CH⁶⁺ at a bond length of 1: a two-sided bound from Temple's inequality, and the terms that raise the lower bound

An electron moves around two fixed nuclei on the z axis: A, of charge 6, at z = −0.5, and B, of charge 1, at z = 0.5. Its distances are a from A and b from B. E is the ground-state energy. In atomic units, without the constant Coulomb energy between A and B,
  H = −∇²/2 + V, with V = −6/a − 1/b.
The task is to bound E from both sides, without a basis set. Proved bounds are rounded outwards at each step, starting from unrounded values. The window and the final percentages come from the printed energies, and a number after “at most” is rounded up.

The configurations are |a − b| ≤ 1 ≤ a + b. Let c = (a² + b² − 1)/(2ab), the cosine of the angle between the directions to A and B. The lowest state is unique and has no nodes, so it is a function of a and b. With Δ = ∇²,
  |∇a|² = 1, |∇b|² = 1, ∇a·∇b = c, Δa = 2/a, Δb = 2/b.

Let E₁ be the next level among states of this form, or the start of their continuum if there is none. On these states (H − E)(H − E₁) ≥ 0, as no level lies between. For a trial state with mean ⟨H⟩ < E₁ and variance σ² = ⟨H²⟩ − ⟨H⟩², that gives
  ⟨H⟩ − σ²/(E₁ − ⟨H⟩) ≤ E ≤ ⟨H⟩ (Temple's inequality).
E₁ may be replaced by a proved lower bound that is still above ⟨H⟩, but not by a variational estimate, which is too high. So first bound E₁ from below.

Give the nuclei shares κ₁ and κ₂ of the kinetic energy, with κ₁ + κ₂ = 1. The two parts are hydrogen-like, with levels −18/(κ₁n²) and −1/(2κ₂n²) for n ≥ 1. At the best split, these add up to −(6/n₁ + 1/n₂)²/2. By Weyl's inequality, n₁ = n₂ = 1 bounds the lowest level, and n₁ = 2, n₂ = 1 the second. This proves E₁ ≥ −8.

That argument ignores how much the two nuclei's lowest orbitals overlap. The Birman–Schwinger principle uses it. Let T = (k² − ∇²)/2. The eigenvalues of T⁻¹(1/a) are 1/(kn) for n ≥ 1, and the largest belongs to the Sturmian exp(−ka). So in the inner product ⟨f|T|g⟩,
  kT⁻¹(6/a + 1/b) ≤ 7/2 + (6Π₁ + Π₂)/2,
where Π₁ and Π₂ project on the two nuclei's Sturmians. Their overlap is O = (1 + w) exp(−w), with w = k, so the second largest eigenvalue of 6Π₁ + Π₂ is Λ = 3.5 − √(6.25 + 6O²). At most one level lies below −k²/2 if 7/2 + Λ/2 ≤ k. Iterate, working from unrounded values and rounding k up:
  k | O | Λ | 7/2 + Λ/2
  4 | 0.0916 | 0.9900 | 3.9950
The condition holds at k = 4, which proves E₁ ≥ −8.0.

The better of these is E₁ ≥ −8. Now take ψ = P exp(−S). For any function g,
  H(g exp(−S)) = (Wg + ∇S·∇g − Δg/2) exp(−S), with W = V + ΔS/2 − |∇S|²/2.
The variance is the mean square of Hψ/ψ − ⟨H⟩, the deviation of the local energy. Each round shows how much of it lies in a few regions, but chooses its term by scanning a fixed list of 16 terms for P and 3 for S. A constant in a denominator is tried at two values, and the better is used. Terms are ranked by the lower bound that they give. The best term, one of the next four, the one with the lowest ⟨H⟩ and a few drawn at random are shortlisted and optimized more thoroughly, and the best of them is kept. A large variational calculation, which is no part of the proof, is done first to set the regions and the constants, to measure gains and to judge when to stop.
The tables below are only computed. Those of the shortlists use unrounded values, and leave out near-ties with the best. For each state that is kept, P is optimized again after S is rounded, and ⟨H⟩ and σ² are enclosed by quadrature with rigorous error bounds.

Start with S = 6a + 0.03b and P = 1. The local energy is
  W = −0.97/b − 18.00045 − 0.18c,
so its mean and variance follow from those of its terms, which are shown rounded:
  term | mean | covariances with the terms so far
  1/b | 1.001624 | 0.03337
  c | 0.161937 | −0.0808, 0.3176
Then ⟨H⟩ ≈ −19.001174 and σ² ≤ 0.0135. Temple's correction is at most 0.0135/11.0 ≤ 0.00123, which proves −19.00241 ≤ E ≤ −19.00117.

Round 1. Of four regions, which may overlap, those with the most variance are:
  region | probability | share of σ² | mean deviation there
  b < 0.5 | under 0.5% | 33% | −1.2
  a > 0.5 | 6% | 58% | −0.05
  c < −0.7 | 9% | 36% | −0.06
With S = αa + βb, some shortlisted terms for P have these values of ∇S·∇g − Δg/2:
  g = (a + b)²: −2(a + b)/a − 2(a + b)/b − 2(1 + c) + 2α(1 + c)(a + b) + 2β(1 + c)(a + b)
  g = b: −1/b + β + αc
  g = ab: −a/b − b/a − c + αb + βa + αac + βbc
  g = (a − b)³: −3(a − b)²/a + 3(a − b)²/b + 6(a − b)(c − 1) + 3α(1 − c)(a − b)² + 3β(a − b)²(c − 1)
With all the parameters optimized again for each shortlisted term:
  term | its coefficient | ⟨H⟩ | σ² | lower bound
  (a + b)² in P | −0.010 | −19.0013189 | 0.0113 | −19.002345
  b in P | no gain (meaning under about 1% of what is left to gain)
  ab in P | −0.078 | −19.0016822 | 0.00478 | −19.002117
  (a − b)³ in P | −0.011 | −19.0015939 | 0.00660 | −19.002193
Keep ab in P. Rounded, S = 5.92a + 0.027b and P = 1 − 0.079ab.
Then ⟨H⟩ ≈ −19.0016769 and σ² ≤ 0.00485. Temple's correction is at most 0.00485/11.0 ≤ 4.41×10⁻⁴, which proves −19.002118 ≤ E ≤ −19.001676.

Round 2. Of four regions, which may overlap, those with the most variance are:
  region | probability | share of σ² | mean deviation there
  b < 0.5 | under 0.5% | 50% | −0.8
  a > 0.5 | 6% | 79% | −0.15
  c < −0.7 | 10% | 29% | −0.03
With S = αa + βb, some shortlisted terms for P have these values of ∇S·∇g − Δg/2:
  g = (a + b)³: −3(a + b)²/a − 3(a + b)²/b − 6(1 + c)(a + b) + 3α(1 + c)(a + b)² + 3β(1 + c)(a + b)²
  g = 1/(0.5 + b)²: 2/(b(0.5 + b)³) − 2β/(0.5 + b)³ − 2αc/(0.5 + b)³ − 3/(0.5 + b)⁴
  g = a²: −3 + 2αa + 2βac
With all the parameters optimized again for each shortlisted term:
  term | its coefficient | ⟨H⟩ | σ² | lower bound
  (a + b)³ in P | 0.0056 | −19.0018677 | 0.00180 | −19.002031
  1/(0.5 + b)² in P | 0.051 | −19.0018136 | 0.00217 | −19.002011
  (a − b)⁴ in S | −0.0028 | −19.0017645 | 0.00354 | −19.002086
  a² in P | 0.024 | −19.0018251 | 0.00275 | −19.002075
  (a + b)² in P | 0.021 | −19.0018710 | 0.00180 | −19.002034
Keep 1/(0.5 + b)² in P, although (a + b)² in P gives a lower ⟨H⟩. Rounded, S = 5.93a − 0.003b and P = 1 − 0.071ab + 0.05/(0.5 + b)².
Then ⟨H⟩ ≈ −19.0018090 and σ² ≤ 0.00223. Temple's correction is at most 0.00223/11.0 ≤ 2.03×10⁻⁴, which proves −19.002013 ≤ E ≤ −19.001809.

Round 3. Of four regions, which may overlap, those with the most variance are:
  region | probability | share of σ² | mean deviation there
  b < 0.5 | under 0.5% | 43% | −0.44
  a > 0.5 | 6% | 77% | −0.10
  c < −0.7 | 10% | 11% | 0.014
With S = αa + βb, some shortlisted terms for P have these values of ∇S·∇g − Δg/2:
  g = b²: −3 + 2βb + 2αbc
  g = 1/(3 + a + b): 1/(a(3 + a + b)²) + 1/(b(3 + a + b)²) − α(1 + c)/(3 + a + b)² − β(1 + c)/(3 + a + b)² − 2(1 + c)/(3 + a + b)³
With all the parameters optimized again for each shortlisted term:
  term | its coefficient | ⟨H⟩ | σ² | lower bound
  b² in P | −0.010 | −19.0018103 | 0.00218 | −19.002009
  (a + b)² in P | 0.0080 | −19.0018539 | 0.00166 | −19.002005
  a² in P | 0.015 | −19.0018778 | 0.00131 | −19.001997
  1/(3 + a + b) in P | no gain
  (a − b)²/(a + b) in P | 0.0046 | −19.0018586 | 0.00156 | −19.002001
Keep a² in P. Rounded, S = 5.92a + 0.001b and P = 1 − 0.083ab + 0.045/(0.5 + b)² + 0.015a².
Then ⟨H⟩ ≈ −19.0018787 and σ² ≤ 0.00131. Temple's correction is at most 0.00131/11.0 ≤ 1.20×10⁻⁴, which proves −19.001999 ≤ E ≤ −19.001878.
The last table's best bound is within the search's tolerance of the large calculation's E, so stop here.

The window is 1.2×10⁻⁴ wide, at most 6.4×10⁻⁶ of the binding energy below the continuum at 0. The large variational calculation gives E ≈ −19.001944 and E₁ ≤ −5.9 (computed). So 45% of the window lies below E, and a better bound on E₁ could cut Temple's correction by at most 17%.